Casimir bounds for Mn₁₁ as a polyhedron of 10 triangles and 4 quadrilaterals

Sites 1…5, 10, 11 are Mn²⁺ (s = 5/2); sites 6, 7, 8, 9 are Mn³⁺ (s = 2). H = Σ J Sᵢ·Sⱼ over 23 bonds (model values, cm⁻¹):
J = 4 on 1–2, 1–10, 2–3, 2–5, 2–11, 3–4, 4–5, 10–11
J = −4 on 6–7, 6–8, 7–8, 7–9, 8–9
J = 2 on 1–6, 3–9, 4–6, 4–7, 4–9, 5–6, 6–10, 8–10, 9–10, 9–11
Bound E₀, the lowest of its 1.7×10⁸ energies, by splitting H into solvable pieces.

Bounds, including those in the coupled state's steps, are rounded outwards (lower ones down, upper ones up). Gaps, the slack and its shares come from the printed numbers.

If H is a sum of pieces, E₀ is at least the sum of their lowest eigenvalues. S(A) sums the spins on the sites A, so S(A)² = Σ s(s+1) + 2Σ Sᵢ·Sⱼ. Two such spins of sizes a and b, coupled to c (written a ⊗ b → c), have S(A)·S(B) = [c(c+1) − a(a+1) − b(b+1)]/2. Images are under the 4 symmetries generated by (1 3)(4 10)(5 11)(6 9)(7 8) and (1 5)(3 11)(4 10)(7 8).

Minimizing each bond, E₀ ≥ −8×4×(5/2)×(5/2 + 1) − 10×2×2×(5/2 + 1) − 5×4×2×2 = −500. That would need S₄·S(3,5,6,7,9) = −2×8.75 − 3×7 = −38.5, below its minimum −30.

A star is a site with some of its neighbours. A linear program shares the couplings among stars:
  2 S₄·S(3,5,6,7,9) ≥ −2×(5/2)×(11 + 1) = −60; likewise S₁₀·S(1,6,8,9,11)
  2 S₂·S(1,3,5,11) ≥ −2×(5/2)×(10 + 1) = −55
  2 S₁·S(2,6,10) ≥ −2×(5/2)×(7 + 1) = −40; likewise S₃·S(2,4,9), S₅·S(2,4,6) and S₁₁·S(2,9,10)
  −4 S₆·S₇ ≥ −4×2×2 = −16; likewise S₆·S₈, S₇·S₉ and S₈·S₉
  −4 S₇·S₈ ≥ −4×2×2 = −16
Pairs in several pieces get their full J: 2×2 = 4 on 1–2, 1–10 (and pairs equivalent by symmetry). So E₀ ≥ −2×60 − 55 − 4×40 − 4×16 − 16 = −415. No weights do better: ⟨Sᵢ·Sⱼ⟩ = −6.875 on 1–2, 2–3, 2–5, 2–11; −6 on 1–6, 3–9, 5–6, 9–11; −7.125 on 1–10, 3–4, 4–5, 10–11; −5 on 4–6, 4–9, 6–10, 9–10; −5.75 on 4–7, 8–10; 4 on 6–7, 6–8, 7–8, 7–9, 8–9 obeys all such inequalities at this energy. But it makes S(1,6,10)² = 23.5 + 2×(−6 − 7.125 − 5) = −12.75, below its minimum 0.

Adding triangles:
  4 S₂·S(1,3,5,11) ≥ −4×(5/2)×(10 + 1) = −110
  2 S₄·S(3,5,7) ≥ −2×(5/2)×(7 + 1) = −40; likewise S₁₀·S(1,8,11)
  S(1,6,10)² ≥ 0; likewise S(3,4,9)², S(4,5,6)² and S(9,10,11)²
  −4 S₆·S₇ ≥ −4×2×2 = −16; likewise S₆·S₈, S₇·S₉ and S₈·S₉
  −4 S₇·S₈ ≥ −4×2×2 = −16
Pairs in several pieces get their full J: 2×2 = 4 on 1–10 (and pairs equivalent by symmetry). Subtract the squares' s(s+1) terms, 8×8.75 + 4×6 = 94. So E₀ ≥ −110 − 2×40 − 4×16 − 16 − 94 = −364. Bicliques such as S(6,9)·S(4,7,8,10) gain nothing.

Any state's mean energy bounds E₀ from above. A collinear state with 2, 4, 10 down frustrates 1–6, 3–9, 5–6, 9–11 and gives −8×25 − 5×16 − 6×10 + 4×10 = −300. In a coupled state Sᵢ acts as gᵢS(A) (projection theorem), with g = 1 at first. Joining A to B adds the energy K times the product S(A)·S(B), where K = Σ J gᵢgⱼ over the bonds between them:
  Align S(1,3,5,11) to 10: g = 1/4.
  Align S(4,10) to 5: g = 1/2.
  Align S(6,7,8,9) to 8: g = 1/4, inner bonds −5×4×4 = −80.
  S(1,3,5,11) with S₂, 10 ⊗ 5/2 → 15/2: product (63.75 − 110 − 8.75)/2 = −27.5, K = 4×4×(1/4) = 4, energy −110; g scales by (110 − 27.5)/63.75 = 22/17 and −5/17.
  S(1,2,3,5,11) with S(6,7,8,9), 15/2 ⊗ 8 → 31/2: product (255.75 − 63.75 − 72)/2 = 60, K = 4×2×(1/4)×(11/34) = 11/17, energy 660/17; g scales by (63.75 + 60)/255.75 = 15/31 and 16/31.
  S(1,2,3,5…9,11) with S(4,10), 31/2 ⊗ 5 → 21/2: product (120.75 − 255.75 − 30)/2 = −82.5, K = 4×4×(165/1054)×(1/2) + 6×2×(4/31)×(1/2) = 1068/527, energy < −167.19.
So E₀ ≤ −80 − 110 + 660/17 − 167.19 < −318.36, with S = 21/2.

method | certified E₀ | relative gap to −325.80
23 bonds | ≥ −500.00 | 53%
+ 215 stars | ≥ −415.00 | 27%
+ 10 triangles | ≥ −364.00 | 12%
+ 25 bicliques | ≥ −364.00 | 12%
+ mixtures of S(A)², S(B)², S(A)·S(B) on pairs, ≤ 6 connected sites, stars or bicliques (0.3 s) | ≥ −339.20 | 4.1%
SDP, ⟨O†O⟩ ≥ 0 for O linear in the spins (20 moments, <0.1 s) | ≥ −430.70 | 32%
SDP, O quadratic (456 moments, 0.5 s) | ≥ −326.79 | 0.30%
collinear | ≤ −300.00 | 7.9%
coupled | ≤ −318.36 | 2.3%
matrix-product state (80 multiplets kept, S = 17/2, 4 s) | ≤ −325.80 | 0

Uncertified ⟨Sᵢ·Sⱼ⟩, averaged over images, in the matrix-product state (coupled state in brackets): −6.79 (−6.88) on 1–2, 1.84 (4.85) on 1–6, −6.67 (−6.46) on 1–10, −3.65 (−5.32) on 4–6, −4.28 (−5.32) on 4–7, 3.93 (4.00) on 6–7, 3.98 (4.00) on 7–8. The last split's slack, −325.8 + 364 = 38.2, divides among its pieces by how far their means in that state (from unrounded correlations) exceed their minima:
piece | mean | minimum | share with images
S(1,6,10)² | 6.53 | 0 | 68%
2 S₄·S(3,5,7) | −35.24 | −40 | 25%
4 S₂·S(1,3,5,11) | −108.6 | −110 | 4%
−4 S₆·S₇ | −15.73 | −16 | 3%
−4 S₇·S₈ | −15.91 | −16 | <0.5%